3-state Potts chain, with J₁, J₃ and J₄

Each site of an infinite chain has a colour s, which is a, b or c. The energy is the sum over i of w = J₁δ(sᵢ₋₁, sᵢ) + J₃δ(sᵢ₋₃, sᵢ) + J₄δ(sᵢ₋₄, sᵢ). Bound the least energy per site, E₀, over all sequences, for (J₁, J₃, J₄) = (−3, 2, −1), (−1, 1, 1) and (5, 4, 3).

The colours are equivalent, so after each step they are renamed in order of first appearance in the state. A sequence is a walk v → v′ on 14 states, the last four symbols, and w(x) is the cost of appending x. For any function u, u(v′) − u(v) telescopes, so E₀ ≥ min [w + u(v′) − u(v)] over all steps. Any cycle's mean cost is an upper bound, and the best u reaches the minimum mean cycle.

For (−3, 2, −1), no step is cheaper than appending a to abaa, so E₀ ≥ −3 − 1 = −4. Howard's policy iteration chooses one step p from each state, at first the cheapest. It keeps the best cycle, reroutes the states that miss it, and solves u(v) = w − (cycle mean) + u(v′) along p. The next round takes the steps of least w + u(v′). The table gives each round's p, after rerouting, and its u.

v | w(a) | w(b) | w(c) | p₁ | u₁ | p₂ | u₂
aaaa | −2 | 0 | 0 | b | 7/3 | b | 7/3
aaab | 1 | −3 | 0 | b | 0 | b | 0
aaba | −2 | 0 | 0 | a | 0 | a | 0
aabb | 1 | −3 | 0 | b | 2/3 | b | 2/3
aabc | 1 | 0 | −3 | c | 0 | c | 0
abaa | −4 | 2 | 0 | a | −1/3 | a | −1/3
abab | −1 | −1 | 0 | b | 1 | b | 1
abac | −1 | 2 | −3 | c | 0 | c | 0
abba | −4 | 2 | 0 | a | −1 | a | −1
abbb | −1 | −1 | 0 | a | 4/3 | a | 4/3
abbc | −1 | 2 | −3 | c | 0 | c | 0
abca | −4 | 2 | 0 | a | −1 | a | −1
abcb | −1 | −1 | 0 | a | 4/3 | b | 1
abcc | −1 | 2 | −3 | c | 2/3 | c | 2/3

Gaps are relative to the full range of the energy per site, from the minimum to the maximum mean cycle, 13/3.
Round 1: repeating (aaabbb) gives E₀ ≤ −7/3. The worst step, abcb → abaa, gives E₀ ≥ −1 − 1/3 − 4/3 = −8/3, a gap of 7.7%.
Round 2: repeating (aaabbb) gives E₀ ≤ −7/3. Take u = u₂. Then no excess Δ = w + u(v′) − u(v) + 7/3 is negative:

v | u | Δ(a) | Δ(b) | Δ(c)
aaaa | 7/3 | 1/3 | 0 | 0
aaab | 0 | 10/3 | 0 | 7/3
aaba | 0 | 0 | 10/3 | 7/3
aabb | 2/3 | 5/3 | 0 | 5/3
aabc | 0 | 7/3 | 10/3 | 0
abaa | −1/3 | 0 | 11/3 | 8/3
abab | 1 | 4/3 | 0 | 4/3
abac | 0 | 7/3 | 10/3 | 0
abba | −1 | 0 | 16/3 | 10/3
abbb | 4/3 | 0 | 7/3 | 1
abbc | 0 | 4/3 | 13/3 | 0
abca | −1 | 0 | 13/3 | 13/3
abcb | 1 | 1/3 | 0 | 7/3
abcc | 2/3 | 2/3 | 8/3 | 0

Δ vanishes along abbb → aaab → aabb → abbb, which repeats (aaabbb), so E₀ = (2J₁ + J₄)/3 = −7/3. No other cycle ties. Now vary J₄ alone. As E₀ is concave, certificates at the crossings and limits (not shown) prove the whole table.

a ground state | E₀ | range
(a) | J₄ − 1 | J₄ ≤ −3/2
(aaabbb) | (J₄ − 6)/3 | −3/2 ≤ J₄ ≤ 0
(aaabbbccc) | −2 | J₄ ≥ 0

For (−1, 1, 1), no step is cheaper than appending b to aaab, so E₀ ≥ −1.

v | w(a) | w(b) | w(c) | p₁ | u₁ | p₂ | u₂ | p₃ | u₃
aaaa | 1 | 0 | 0 | b | 0 | b | 2/3 | b | 2/3
aaab | 2 | −1 | 0 | b | −1/2 | b | 0 | b | 0
aaba | 1 | 0 | 0 | b | 2 | c | 2/3 | c | 2/3
aabb | 2 | −1 | 0 | b | 0 | b | 1/3 | b | 1/3
aabc | 2 | 0 | −1 | c | −1/2 | c | 0 | c | 0
abaa | 0 | 1 | 0 | a | 1 | c | 2/3 | c | 2/3
abab | 1 | 0 | 0 | b | 3/2 | c | 2/3 | c | 2/3
abac | 1 | 1 | −1 | c | −1/2 | c | 0 | c | 0
abba | 0 | 1 | 0 | a | 1/2 | c | 2/3 | c | 2/3
abbb | 1 | 0 | 0 | b | 1/2 | c | 2/3 | c | 2/3
abbc | 1 | 1 | −1 | c | −1/2 | c | 0 | c | 0
abca | 0 | 1 | 0 | a | 1/2 | a | 1 | a | 1
abcb | 1 | 0 | 0 | b | 3/2 | a | 5/3 | b | 4/3
abcc | 1 | 1 | −1 | c | 0 | c | 1/3 | c | 1/3

Gaps are relative to the full range, 5/3.
Round 1: repeating (aaaabbbb) gives E₀ ≤ −1/2. The worst step, aaba → abac, gives E₀ ≥ −1/2 − 2 = −5/2, a gap of 120%.
Round 2: repeating (aaabbbccc) gives E₀ ≤ −2/3. A worst step, abcb → abaa, gives E₀ ≥ 2/3 − 5/3 = −1, a gap of 20%.
Round 3: repeating (aaabbbccc) gives E₀ ≤ −2/3. Take u = u₃. Then no excess Δ = w + u(v′) − u(v) + 2/3 is negative:

v | u | Δ(a) | Δ(b) | Δ(c)
aaaa | 2/3 | 5/3 | 0 | 0
aaab | 0 | 10/3 | 0 | 2/3
aaba | 2/3 | 5/3 | 2/3 | 0
aabb | 1/3 | 3 | 0 | 1/3
aabc | 0 | 11/3 | 2 | 0
abaa | 2/3 | 2/3 | 5/3 | 0
abab | 2/3 | 5/3 | 2/3 | 0
abac | 0 | 3 | 8/3 | 0
abba | 2/3 | 1/3 | 5/3 | 0
abbb | 2/3 | 1 | 2/3 | 0
abbc | 0 | 5/3 | 7/3 | 0
abca | 1 | 0 | 5/3 | 1
abcb | 4/3 | 1/3 | 0 | 0
abcc | 1/3 | 4/3 | 2 | 0

Δ vanishes along aaab → aabb → abbb → aaab, which repeats (aaabbbccc), so E₀ = 2J₁/3 = −2/3. No other cycle ties. Now vary J₄ alone.

a ground state | E₀ | range
(a) | J₄ | J₄ ≤ −1
(aaabbb) | (J₄ − 2)/3 | −1 ≤ J₄ ≤ 0
(aaabbbccc) | −2/3 | J₄ ≥ 0

For (5, 4, 3), no step is cheaper than appending b to aaaa, so E₀ ≥ 0.

v | w(a) | w(b) | w(c) | p₁ | u₁ | p₂ | u₂
aaaa | 12 | 0 | 0 | b | −4 | b | −4
aaab | 7 | 5 | 0 | c | −3 | c | −3
aaba | 12 | 0 | 0 | b | −1 | b | −1
aabb | 7 | 5 | 0 | c | −1 | c | −1
aabc | 7 | 0 | 5 | b | −2 | b | −2
abaa | 8 | 4 | 0 | c | −1 | c | −1
abab | 3 | 9 | 0 | c | 0 | c | 0
abac | 3 | 4 | 5 | a | 1 | a | 1
abba | 8 | 4 | 0 | c | −3 | c | −3
abbb | 3 | 9 | 0 | c | −4 | c | −4
abbc | 3 | 4 | 5 | a | 0 | a | 0
abca | 8 | 4 | 0 | c | −2 | c | −2
abcb | 3 | 9 | 0 | c | −1 | c | −1
abcc | 3 | 4 | 5 | a | 2 | b | 0

Gaps are relative to the full range, 11.
Round 1: repeating (ababcbcac) gives E₀ ≤ 1. A worst step, abcc → abba, gives E₀ ≥ 4 − 3 − 2 = −1, a gap of 18%.
Round 2: repeating (ababcbcac) gives E₀ ≤ 1. Take u = u₂. Then no excess Δ = w + u(v′) − u(v) − 1 is negative:

v | u | Δ(a) | Δ(b) | Δ(c)
aaaa | −4 | 11 | 0 | 0
aaab | −3 | 8 | 6 | 0
aaba | −1 | 11 | 0 | 1
aabb | −1 | 4 | 1 | 0
aabc | −2 | 6 | 0 | 6
abaa | −1 | 4 | 1 | 0
abab | 0 | 2 | 7 | 0
abac | 1 | 0 | 0 | 3
abba | −3 | 9 | 5 | 0
abbb | −4 | 3 | 8 | 0
abbc | 0 | 0 | 2 | 3
abca | −2 | 9 | 3 | 0
abcb | −1 | 4 | 8 | 0
abcc | 0 | 2 | 0 | 0

Δ vanishes along abac → abcb → abab → abac, which repeats (ababcbcac), so E₀ = J₄/3 = 1. Other cycles, such as (ababcacabcbc), have no excess either. In all, 5 steps on 4 states lie on such cycles. The largest eigenvalue of their adjacency matrix is the root 1.2207 of x⁴ − x − 1, whose logarithm, 0.199, is the residual entropy per site. Now vary J₃ alone.

a ground state | E₀ | range
(abc) | J₃ | J₃ ≤ 0
(ababcacabcbc) | J₃/4 | 0 ≤ J₃ ≤ 4
(ababcbcac) | 1 | J₃ ≥ 4